Pairing of 11 active electrons in levels of a ring: quasi-spin bounds

Above six frozen levels, the model keeps four levels (m=±6, m=±7, m=±8, m=±9) at ε = 0, 13, 28, 45 (in model units), with room for 2, 2, 2, 2 time-reversed pairs. Of the 11 electrons, one in m=±7 stays unpaired (seniority 1), and its fixed energy 13 is left out. With p_j pairs in level j, and S₊ = Σ S_j₊ creating a pair in any state,
H = 26 p₂ + 56 p₃ + 90 p₄ − G S₊S₋, G = 30.
Bound the lowest energy E in this sector.

Bounds are rounded outwards (lower ones down, upper ones up), and the terms that go into them to the safe side. Gaps come from the printed numbers, unless stated otherwise.

Blocking leaves Ω = 2, 1, 2, 2 places for 5 pairs. The levels are quasi-spins 1, 1/2, 1, 1, with S_j₊S_j₋ = p_j(Ω_j − p_j + 1). The Fermi sea p = (2, 1, 2, 0) gives E ≤ 138 − 30·(2·1 + 1·1 + 2·1) = −12. The total quasi-spin is ≤ 7/2, so its Casimir gives S₊S₋ ≤ 5·3 = 15 and E ≥ 138 − 30·15 = −312. The state φ that attains 15 fills each level to 5/7, and has energy (5/7)·318 − 450 ≤ −222.8.

Pair vibrations (RPA). Close the lowest three levels, with five pairs and energy 138. Let b = S_j₋/√Ω_j above and S_j₊/√Ω_j below. Then b†b is at most the number of excitations and [b, b†] ≤ 1, so Bogoliubov's sum of squares for true bosons, if stable, still bounds H from below. Give the bosons the coupling 3.4, and bound the other 26.6 of G by the Casimir. The modes solve
2/z + 1/(z − 26) + 2/(z − 56) + 2/(90 − z) = 1/3.4.
At z = 70.01 the left side is at most 0.028568 + 0.022723 + 0.142756 + 0.100051 < 1/3.4, so this chemical potential is stable, and the roots below that are ≤ 5.58, 29.71 and 70.01. Their shifts from the closed levels give the zero-point energy, so E ≥ 138 − (5.58 − 0) − (29.71 − 26) − (70.01 − 56) − 26.6·15 ≥ −284.3.

Schur complement. The state φ draws 5 of 7 places without replacement, so its energy variance is (5·2/6)·[23148/7 − (318/7)²] ≤ 2071.84. Orthogonal to φ the quasi-spin is ≤ 5/2, so S₊S₋ ≤ 4·2 and H ≥ 138 − 30·8 = −102. With φ's energy rounded down, the lower root of (−222.86 − E)(−102 − E) = 2071.84 gives E ≥ −238.1.

Two-level pieces. Write H as a sum of three pieces, each with one step of the spectrum and a share of G, so that E is at least the sum of their minima. With q pairs above level k, a piece is tridiagonal in q, for two quasi-spins that Perron–Frobenius makes maximal.
k | piece | quasi-spins | q | lowest ≥
1 | 26 q − 7.2 S₊S₋ | 1, 5/2 | 3 to 5 | −19.06
2 | 30 q − 10.2 S₊S₋ | 3/2, 2 | 2 to 4 | −72.18
3 | 34 q − 12.6 S₊S₋ | 5/2, 1 | 0 to 2 | −145.30
Piece 1 has diagonal (−1.2, 32, 94) and off-diagonal −7.2·(4, √10). Shifted by 19.06, its pivots are 17.9, 4.62, 0.82 > 0.
Piece 2 has diagonal (−31.8, −12, 48.6) and off-diagonal −10.2·(√18, 4). Shifted by 72.18, its pivots are 40.4, 13.8, 0.18 > 0.
Piece 3 has diagonal (−63, −92, −70.6) and off-diagonal −12.6·(√10, 4). Shifted by 145.30, its pivots are 82.3, 34.0, 0.010 > 0.
Summing all three, E ≥ −236.54.

Barta. No off-diagonal element of H is positive, so E is at least the least local energy Hψ/ψ of any ψ > 0. With the amplitude Π x_j^p_j on each placement of the 5 pairs, Hψ/ψ = Σ 2ε_j p_j − G[5 + (Σ p_j/x_j)(Σ (Ω_j − p_j) x_j)]. For x = 1, 0.9017, 0.7856, 0.6554, the five lowest of the 9 fillings p and the highest are
(1, 0, 2, 2): 292 − 30·(5 + 6.5974·1.9017) ≥ −234.39
(2, 1, 0, 2): 206 − 30·(5 + 6.1606·1.5712) ≥ −234.39
(0, 1, 2, 2): 318 − 30·(5 + 6.7065·2) ≥ −234.39
(2, 1, 2, 0): 138 − 30·(5 + 5.6549·1.3108) ≥ −234.38
(2, 0, 1, 2): 236 − 30·(5 + 6.3245·1.6873) ≥ −234.14
(1, 1, 2, 1): 228 − 30·(5 + 6.1807·1.6554) ≥ −228.95
So E ≥ −234.39.

The projected BCS state (S₁₊ + 0.89 S₂₊ + 0.78 S₃₊ + 0.65 S₄₊)⁵|blocked⟩/5! has a squared norm of about 2.80, the t⁵ coefficient of (1 + t)² (1 + 0.7921 t) (1 + 0.6084 t)² (1 + 0.4225 t)². It has ⟨p⟩ ≈ 1.62, 0.764, 1.41, 1.21 and, from unrounded values, Σ 2ε_j⟨p_j⟩ ≤ 207.7959 and ⟨S₊S₋⟩ ≥ 14.67933, so E ≤ 207.7959 − 30·14.67933 ≤ −232.584. Barta's least and greatest local energies Hψ/ψ for a converged ψ > 0 (9 components, 10 ms) give −232.595 ≤ E ≤ −232.594, with ⟨p⟩ ≈ 1.62, 0.766, 1.40, 1.22. That upper bound is a gain of 220.594 on the sea, of which this projected state misses 0.0045%.

The column G = 30 gives the gap from each lower bound above to −232.594, as a share of that gain. The other two use their own gains, and retuned, unrounded bounds.
method | G = 7.5 | G = 30 | G = 120 | time
Casimir | 260% | 36% | 7.8% | <1 ms
bosons | 92% | 23% | 5.3% | 60 ms
Schur | 156% | 2.5% | 0.026% | <1 ms
two-level pieces | 37% | 1.8% | 0.092% | 20 ms
Barta | 20% | 0.81% | 0.041% | 10 ms